A ladder of bounds on the lowest ¹A₁g, ³Eu and ¹Eu levels of two electrons on five charges 2/3 (centred square, R = 2.5 bohr)

Two electrons move in the continuum around fixed point charges: X(2), X(3), X(4) and X(5) go round a square, at a distance R from X(1) at its centre, where R = 2.5. In atomic units Ĥ = h₁ + h₂ + 1/r₁₂, with h = −∇²/2 − (2/3)/r_X(1) − (2/3)/r_X(2) − (2/3)/r_X(3) − (2/3)/r_X(4) − (2/3)/r_X(5). Energies omit the Coulomb energy among the centres, 4·(4/9)/2.5 + 4·(4/9)/3.536 + 2·(4/9)/5 ≈ 1.392. The point group is D4h, with X(1) at (0, 0, 0) and X(2) at (2.50, 0, 0) and the others placed by symmetry. In each of the sectors ¹A₁g (totally symmetric), ³Eu (transforming like x) and ¹Eu, the levels are E₀ ≤ E₁ ≤ …, with each multiplet counted once. Enclose E₀.

Bounds are rounded outwards (lower ones and ρ down, upper ones up). Percentage gaps come from the printed numbers.

The simplest bound unites the centres. With the hydrogen-like g_A = −∇²/2 − (10/3)/r_A, h = (1/5)g_X(1) + (1/5)g_X(2) + (1/5)g_X(3) + (1/5)g_X(4) + (1/5)g_X(5), so dropping the repulsion and filling each g's shells gives at least −100/9 for singlets (1s²) and −125/18 for triplets (1s 2s). The states of h below −0.268 are counted by the eigenvalues above 1 of its Birman–Schwinger kernel. Expanding that in 1425 Sturmians, with a bound on the rest, shows that eigenvalue number 29 is at most 0.969, so there are only 28: 5×a₁g + 5×eu + 2×b₁g + 3×a₂u + 2×b₂g + 2×eg + b₂u + b₁u. Gaussian orbitals |i⟩ approximate those, and 2×eu + 2×a₁g + b₂g + eg more allow for correlation. Bounds on their residuals prove h ≥ Σ eᵢ|i⟩⟨i| − 0.268(1 − P), where P projects on all 37. These are the main ones used below, with their radius about the centre of charge, their mean inverse distance from each kind of centre (which shows where they sit) and their e:

orbital | √⟨r²⟩ | ⟨1/r_X(1)⟩ | ⟨1/r_X(2)⟩ | e
1a₁g | 1.96 | 0.78 | 0.41 | −1.2645
1eu | 2.84 | 0.42 | 0.42 | −0.9389
1b₁g | 3.31 | 0.35 | 0.42 | −0.7340
2a₁g | 3.5 | 0.55 | 0.34 | −0.7007
3a₁g | 4.4 | 0.27 | 0.25 | −0.5080
2eu | 5.6 | 0.24 | 0.22 | −0.4599
3eu | 5.0 | 0.24 | 0.25 | −0.3890

¹A₁g has 7·8/2 (a₁g⊗a₁g) + 7·8/2 (eu⊗eu) + 2·3/2 (b₁g⊗b₁g) + 3·4/2 (a₂u⊗a₂u) + 3·4/2 (b₂g⊗b₂g) + 3·4/2 (eg⊗eg) + 1·2/2 (b₂u⊗b₂u) + 1·2/2 (b₁u⊗b₁u) = 79 configurations. ³Eu has 7·7 (a₁g⊗eu) + 7·2 (eu⊗b₁g) + 7·3 (eu⊗b₂g) + 3·3 (a₂u⊗eg) + 3·1 (eg⊗b₂u) + 3·1 (eg⊗b₁u) = 99 configurations. ¹Eu has 7·7 (a₁g⊗eu) + 7·2 (eu⊗b₁g) + 7·3 (eu⊗b₂g) + 3·3 (a₂u⊗eg) + 3·1 (eg⊗b₂u) + 3·1 (eg⊗b₁u) = 99 configurations. Without repulsion a configuration has its bare energy, the sum of its e. A state with an electron outside P is only known to lie above −1.2645 − 0.268 = −1.5325, a ceiling on every bound from these orbitals. Bazley's projection restores part of the repulsion: by Cauchy–Schwarz, 1/r₁₂ is at least the operator that is (Q r₁₂ Q)⁻¹ on a set Q of configurations and 0 elsewhere, so that replacement lowers every level.

Alone in Q, a configuration is lifted by 1/⟨r₁₂⟩, which is less than its true ⟨1/r₁₂⟩, while the others stay at their bare energies. The lowest few are:

sector | configuration | bare | ⟨r₁₂⟩ | bare + 1/⟨r₁₂⟩ | ⟨1/r₁₂⟩
¹A₁g | (1a₁g)² | −1.2645 − 1.2645 = −2.5290 | 2.528 | −2.13 | 0.517
¹A₁g | 1a₁g 2a₁g | −1.2645 − 0.7007 = −1.9652 | 3.564 | −1.68 | 0.435
¹A₁g | (1eu)² | −0.9389 − 0.9389 = −1.8778 | 3.574 | −1.60 | 0.413
¹A₁g | 1a₁g 3a₁g | −1.2645 − 0.5080 = −1.7725 | 4.515 | −1.55 | 0.271
³Eu | 1a₁g 1eu | −1.2645 − 0.9389 = −2.2034 | 3.647 | −1.93 | 0.314
³Eu | 1a₁g 2eu | −1.2645 − 0.4599 = −1.7244 | 5.562 | −1.54 | 0.214
³Eu | 1eu 1b₁g | −0.9389 − 0.7340 = −1.6729 | 4.603 | −1.46 | 0.249
³Eu | 1a₁g 3eu | −1.2645 − 0.3890 = −1.6535 | 5.046 | −1.46 | 0.233
¹Eu | 1a₁g 1eu | −1.2645 − 0.9389 = −2.2034 | 2.746 | −1.84 | 0.468
¹Eu | 1a₁g 2eu | −1.2645 − 0.4599 = −1.7244 | 5.519 | −1.54 | 0.241
¹Eu | 1eu 1b₁g | −0.9389 − 0.7340 = −1.6729 | 3.419 | −1.38 | 0.416
¹Eu | 1a₁g 3eu | −1.2645 − 0.3890 = −1.6535 | 5.028 | −1.45 | 0.245

With Q made of all configurations of the lowest orbitals (32 s in all), each sector's first two levels are bounded as follows:

orbitals | size of Q in ¹A₁g | E₀ ≥ | E₁ ≥ | size of Q in ³Eu | E₀ ≥ | E₁ ≥ | size of Q in ¹Eu | E₀ ≥ | E₁ ≥
1 | 1 | −2.1335 | −1.9652 | 0 | −2.2034 | −1.7244 | 0 | −2.2034 | −1.7244
3 | 2 | −2.1250 | −1.9652 | 1 | −1.9293 | −1.7244 | 1 | −1.8393 | −1.7244
4 | 3 | −2.1246 | −1.9652 | 2 | −1.9276 | −1.7244 | 2 | −1.8346 | −1.7244
5 | 4 | −2.1227 | −1.9652 | 2 | −1.9276 | −1.7244 | 2 | −1.8346 | −1.7244
7 | 7 | −2.1133 | −1.7725 | 4 | −1.9205 | −1.7244 | 4 | −1.8325 | −1.7244
12 | 13 | −2.1117 | −1.6509 | 11 | −1.9173 | −1.6535 | 11 | −1.8259 | −1.6535
17 | 24 | −2.1096 | −1.6468 | 23 | −1.9164 | −1.5925 | 23 | −1.8250 | −1.5925
28 | 47 | −2.1089 | −1.6454 | 55 | −1.9154 | −1.5373 | 55 | −1.8225 | ceiling
32 | 62 | −2.1062 | −1.6397 | 76 | −1.9144 | −1.5366 | 76 | −1.8209 | ceiling
37 | 79 | −2.1033 | −1.6349 | 99 | −1.9119 | −1.5344 | 99 | −1.8154 | ceiling

For a normalized ψ of K symmetrized correlated Gaussians, λ = ⟨Ĥ⟩ is an upper bound and r = (Ĥ − λ)ψ is the residual. If λ < ρ ≤ E₁, then (Ĥ − E₀)(Ĥ − ρ) ≥ 0, which gives Temple's E₀ ≥ λ − ‖r‖²/(ρ − λ). Even with half its kinetic energy, h is certified to stay above −1.56. So with T the electrons' kinetic energy and any s > 0, Ĥ + c ≥ (T + s)/2 for c = 3.12 + s/2. Dividing the product by Ĥ + c discounts the residual's short wavelengths, and gives the weighted bound E₀ ≥ λ − μ(ρ + c)/(ρ − λ) for a certified μ ≥ 2⟨r|(T + s)⁻¹|r⟩. Both norms are rounded up far enough to cover the rounding of λ.

¹A₁g has ρ = −1.635, s = 0.5 and c = 3.37:

K | λ | ‖r‖² | μ | Temple's bound | weighted bound | seconds
2 | −2.062 | 0.225 | 0.0698 | −2.589 | −2.346 | 0.09
4 | −2.0834 | 0.176 | 0.0240 | −2.476 | −2.1763 | 0.2
8 | −2.0915 | 0.0957 | 0.00579 | −2.302 | −2.1136 | 0.5
16 | −2.09350 | 0.0510 | 0.00114 | −2.205 | −2.09782 | 1.5
32 | −2.093864 | 0.0201 | 0.000172 | −2.1377 | −2.094515 | 4.6
64 | −2.0939209 | 0.00902 | 1.61×10⁻⁵ | −2.1136 | −2.0939818 | 15
128 | −2.09392610 | 0.00306 | 1.38×10⁻⁶ | −2.10060 | −2.09393132 | 59

In the last row ρ − λ = 0.45892610, so the weighted bound subtracts 1.38×10⁻⁶·1.735/0.45892610 ≤ 0.00000522.

³Eu has ρ = −1.535, s = 0.5 and c = 3.37:

K | λ | ‖r‖² | μ | Temple's bound | weighted bound | seconds
4 | −1.895 | 0.177 | 0.0289 | −2.387 | −2.043 | 0.1
8 | −1.9052 | 0.104 | 0.00911 | −2.187 | −1.9504 | 0.3
16 | −1.9084 | 0.0645 | 0.00231 | −2.082 | −1.9198 | 0.8
32 | −1.90921 | 0.0309 | 0.000428 | −1.9918 | −1.91131 | 2.2
64 | −1.909350 | 0.0136 | 5.99×10⁻⁵ | −1.9457 | −1.909644 | 7.0
128 | −1.9093695 | 0.00640 | 7.75×10⁻⁶ | −1.9265 | −1.9094075 | 28
256 | −1.90937199 | 0.00251 | 9.79×10⁻⁷ | −1.91608 | −1.90937679 | 110

In the last row ρ − λ = 0.37437199, so the weighted bound subtracts 9.79×10⁻⁷·1.835/0.37437199 ≤ 0.00000480.

¹Eu has ρ = −1.533, s = 0.5 and c = 3.37:

K | λ | ‖r‖² | μ | Temple's bound | weighted bound | seconds
4 | −1.785 | 0.207 | 0.0465 | −2.607 | −2.124 | 0.1
8 | −1.7996 | 0.134 | 0.0150 | −2.303 | −1.9030 | 0.3
16 | −1.8049 | 0.0726 | 0.00356 | −2.072 | −1.8290 | 0.7
32 | −1.80620 | 0.0387 | 0.000812 | −1.948 | −1.81166 | 2.1
64 | −1.806481 | 0.0180 | 0.000110 | −1.8723 | −1.807220 | 7.7
128 | −1.8065181 | 0.00811 | 1.39×10⁻⁵ | −1.8362 | −1.8066115 | 30
256 | −1.8065225 | 0.00282 | 1.95×10⁻⁶ | −1.8169 | −1.8065356 | 110

In the last row ρ − λ = 0.2735225, so the weighted bound subtracts 1.95×10⁻⁶·1.837/0.2735225 ≤ 0.0000131.

Here are the lower bounds together. In brackets is each one's gap to the best upper bound, relative to the ionization energy (the ion's ground energy, from a separate trial function, less this level's upper bound: −1.264 + 2.093 = 0.829 for ¹A₁g, −1.264 + 1.909 = 0.645 for ³Eu, −1.264 + 1.806 = 0.542 for ¹Eu).

method | ¹A₁g | ³Eu | ¹Eu
united centres | −11.112 (1088%) | −6.945 (781%) | −11.112 (1717%)
bare | −2.5290 (52%) | −2.2034 (46%) | −2.2034 (73%)
Bazley, one configuration | −2.1335 (4.8%) | −1.9293 (3.1%) | −1.8393 (6.0%)
Bazley, 37 orbitals | −2.1033 (1.1%) | −1.9119 (0.39%) | −1.8154 (1.6%)
Temple | −2.10060 (0.81%) | −1.91608 (1.0%) | −1.8169 (1.9%)
weighted | −2.09393132 (0.00063%) | −1.90937679 (0.00074%) | −1.8065356 (0.0024%)
E₀ ∈ | [−2.09393132, −2.09392610] | [−1.90937679, −1.90937199] | [−1.8065356, −1.8065225]

³Eu − ¹A₁g is in [0.18454931, 0.18455933], and the first row whose bound on ³Eu proves that order is "Bazley, one configuration". ¹Eu − ¹A₁g is in [0.28739050, 0.28740882], and the first row whose bound on ¹Eu proves that order is "Bazley, one configuration". Adding at most 1.392 for the centres puts ¹A₁g below −0.701, at least 0.256 below separated centres with one 1s electron on a charge 2/3 and one 1s electron on another charge 2/3 (−2/9 − 2/9 = −4/9), which is not the only way to break up. Adding at most 1.392 for the centres puts ³Eu below −0.517, at least 0.072 below separated centres with one 1s electron on a charge 2/3 and one 1s electron on another charge 2/3. The lowest triplet is ³Eu, as the same methods give ³B₁g ≥ −1.7127, ³A₂u ≥ −1.7072, ³A₁g ≥ −1.6913 and at least −1.6003 in every other sector. The last trial functions have these means, which are not bounds (Σ runs over the electrons, and equivalent centres are averaged):

state | kinetic energy | r₁₂ | 1/r₁₂ | Σ1/r_X(1) | Σ1/r_X(2)
¹A₁g | 0.569 | 3.30 | 0.369 | 1.297 | 0.813
³Eu | 0.710 | 4.10 | 0.275 | 1.093 | 0.812
¹Eu | 0.701 | 3.56 | 0.339 | 1.128 | 0.785